Delsarte–Yudin and Cohn–Woo three-point bounds for 6 particles on the sphere S³ with the Riesz repulsion 1/r^(3/2)

N = 6 classical particles lie on the unit sphere in ℝ⁴, and r is the chord between two. The energy E sums 1/r^(3/2) over all 15 pairs, and E₀ is its minimum.

Bounds are rounded outwards (lower ones down, upper ones up). The percentages that pairs and triples leave or close come from the printed bounds.

With t = x·y = 1 − r²/2, a pair has f(t) = 1/(2 − 2t)^(3/4). The zonal polynomials of S³ are P₁ = t, P₂ = (4t² − 1)/3, P₃ = 2t³ − t, P₄ = (16t⁴ − 12t² + 1)/5, … By the addition theorem, each structure factor S_k = 1 + (1/3) Σ_pairs P_k(t) is a sum of squares. For h = Σ c_k P_k,
E = 18 c₀ − 3 h(1) + Σ_pairs (f − h) + 3 Σ_(k≥1) c_k S_k,
so E₀ ≥ 18 c₀ − 3 h(1) if h ≤ f and c₁, c₂, … ≥ 0.

Where should h touch f? The uniform moments are ⟨t^j⟩ = 0, 1/4, 0, … If S₁ to S_m vanished, a particle's 5 partners would have Σ t^j = 6⟨t^j⟩ − 1 = −1, 1/2, −1, … up to j = m. Rule m, the Gauss or Radau quadrature for these sums, puts w partners at each root t of a polynomial. As f's derivatives are nonnegative, its Hermite interpolant there is an h ≤ f. Each has c_k ≥ 0, and proves E₀ ≥ 3 Σ w f. The last column is the rule's own 1 + Σ w P_(m+1)(t), which no real configuration can make negative. All entries are calculated from the unrounded t and w.
m | polynomial | t (w) | f(t) | lower bound | S_(m+1)
1 | 5t + 1 | −1/5 (5) | 0.5186 | 7.779 | −0.40
2 | (t + 1)(8t + 1) | −1 (0.43), −1/8 (4.57) | 0.3536, 0.5443 | 7.9196 | 1.1
At m = 3, 2t² + 6t + 1 has a root outside (−1, 1). Rule 2 has S₄ = 2.2, S₅ = 0.047, S₆ = 1.0, S₇ = 1.1, S₈ = 1.6, and nothing negative up to k = 14, so by duality those degrees add nothing.

For an explicit h of degree 2, round the nodes to −1, −0.1, −0.1 (doubled where h is tangent). Calculated unrounded and shown to 5 decimals, f's divided differences are
order 0: 0.35355, 0.55358, 0.55358
order 1: 0.22226, 0.37744
order 2: 0.17243
h = 0.35355 + 0.22226(t + 1) + 0.17243(t + 1)(t + 0.1)
= 0.59305 + 0.41193t + 0.17243t²
= 0.63616 + 0.41193 P₁ + 0.12932 P₂.
Here f − h = (t + 1)(t + 0.1)² f⁽³⁾(ξ)/6 ≥ 0, h(1) = 1.17741 and E₀ ≥ 7.918.

Could real particles follow rule 2? Call its shells A, B. The polynomials ℓ_a = Σ ℓ_ak P_k that are 1 on shell a and 0 on the others are −0.1429 − 1.1429 P₁, 1.1429 + 1.1429 P₁. Sums of their products would be uniform averages, so a pair in shell c, at t, would carry 6 Σ ℓ_ak ℓ_bk P_k(t)/n_k − ℓ_a(1)δ_bc − ℓ_b(1)δ_ac triangles with the other sides a and b, where n_k = 1, 4 counts harmonics. The table uses the unrounded t and ℓ.
ab on c | Gram determinant | count
AA on A | −4 | 0.735
AB on A | −1.266 | −1.306
BB on A | −0.063 | 5.878
AA on B | −1.266 | −0.122
AB on B | −0.063 | 0.551
BB on B | 0.949 | 3.02
The count is negative for AB on A and AA on B. The count is positive, although a negative determinant forbids the triangle, for AA on A, BB on A and AB on B.

For three distinct particles x, y, z let u = x·y, v = x·z, p = y·z − uv and q = (1 − u²)(1 − v²). The zonal polynomials of the azimuths about x become Q₀ = 1, Q₁ = p, Q₂ = (3p² − q)/2, Q₃ = (5p³ − 3pq)/2, Q₄ = (35p⁴ − 30p²q + 3q²)/8, Q₅ = (63p⁵ − 70p³q + 15pq²)/8, … Averaged over triples, M_k[i, j] = 4⟨u^i v^j Q_k⟩ + ⟨u^(i+j) (1 − u²)^k⟩ is positive semidefinite, by the same addition theorem, and the Gram determinant requires q ≥ p². A semidefinite program adds this up to total degree D, and interval arithmetic verifies its bound.
D | moments | nearest shells t (w) with w > 0.06, uncertified | lower bound | seconds
4 | 10 | −1 (0.4), −0.35 (1.1), −0.07 (3.5) | 7.9529 | 0.09
6 | 22 | −0.82 (0.6), −0.2 (2.4), −0.001 (2) | 7.9676 | 0.2
8 | 40 | −0.99 (0.2), −0.42 (1.8), −0.17 (0.2), −0.0006 (2.8) | 7.97881 | 0.2
10 | 66 | −1 (0.2), −0.58 (0.1), −0.41 (1.8), −0.01 (2.7), 0.04 (0.2) | 7.97976 | 1.0
12 | 101 | −1 (0.2), −0.53 (0.3), −0.4 (1.6), −0.005 (2.9) | 7.97994 | 4.8
14 | 146 | −1 (0.2), −0.51 (0.4), −0.4 (1.5), −0.09 (0.2), −0.0003 (2.7) | 7.98027 | 12

The best of 1000 numerical descents has, numerically, the same distances around every particle. Its pairs lie at t = −1/2 (×6), 0 (×9), where f = 0.4387, 0.5946. Its verified energy gives 7.98027 ≤ E₀ ≤ 7.98359. Random positions average 12.944, so the correlation energy (the amount that the upper bound saves) is 4.960. Pairs alone leave 1.3% of the correlation energy. Triples close 52.0% of that at D = 4, 75.0% at D = 6, 92.5% at D = 8, 94.0% at D = 10, 94.3% at D = 12 and 94.8% at D = 14, leaving 0.067%.

At D = 6 the gain over pairs (uncertified) falls to 25% without M₁ and 33% without M₂. It stays above 95% without any one of q ≥ p², M₀ and M₃. At D = 14, S₁ to S₄ are 0, 0.027, 1.4, 1.5 in the relaxed optimum (where 0 means under 10⁻⁴) and 0, 0, 1.5, 1.2 in the trial. On the trial, the certificate's slack comes from M₂ (67%), M₄ (18%), penalized triangles (12%) and smaller terms (3%). No pair's slack can exceed the gap, so interval bounds on it show that a ground state has every r ≥ 0.56.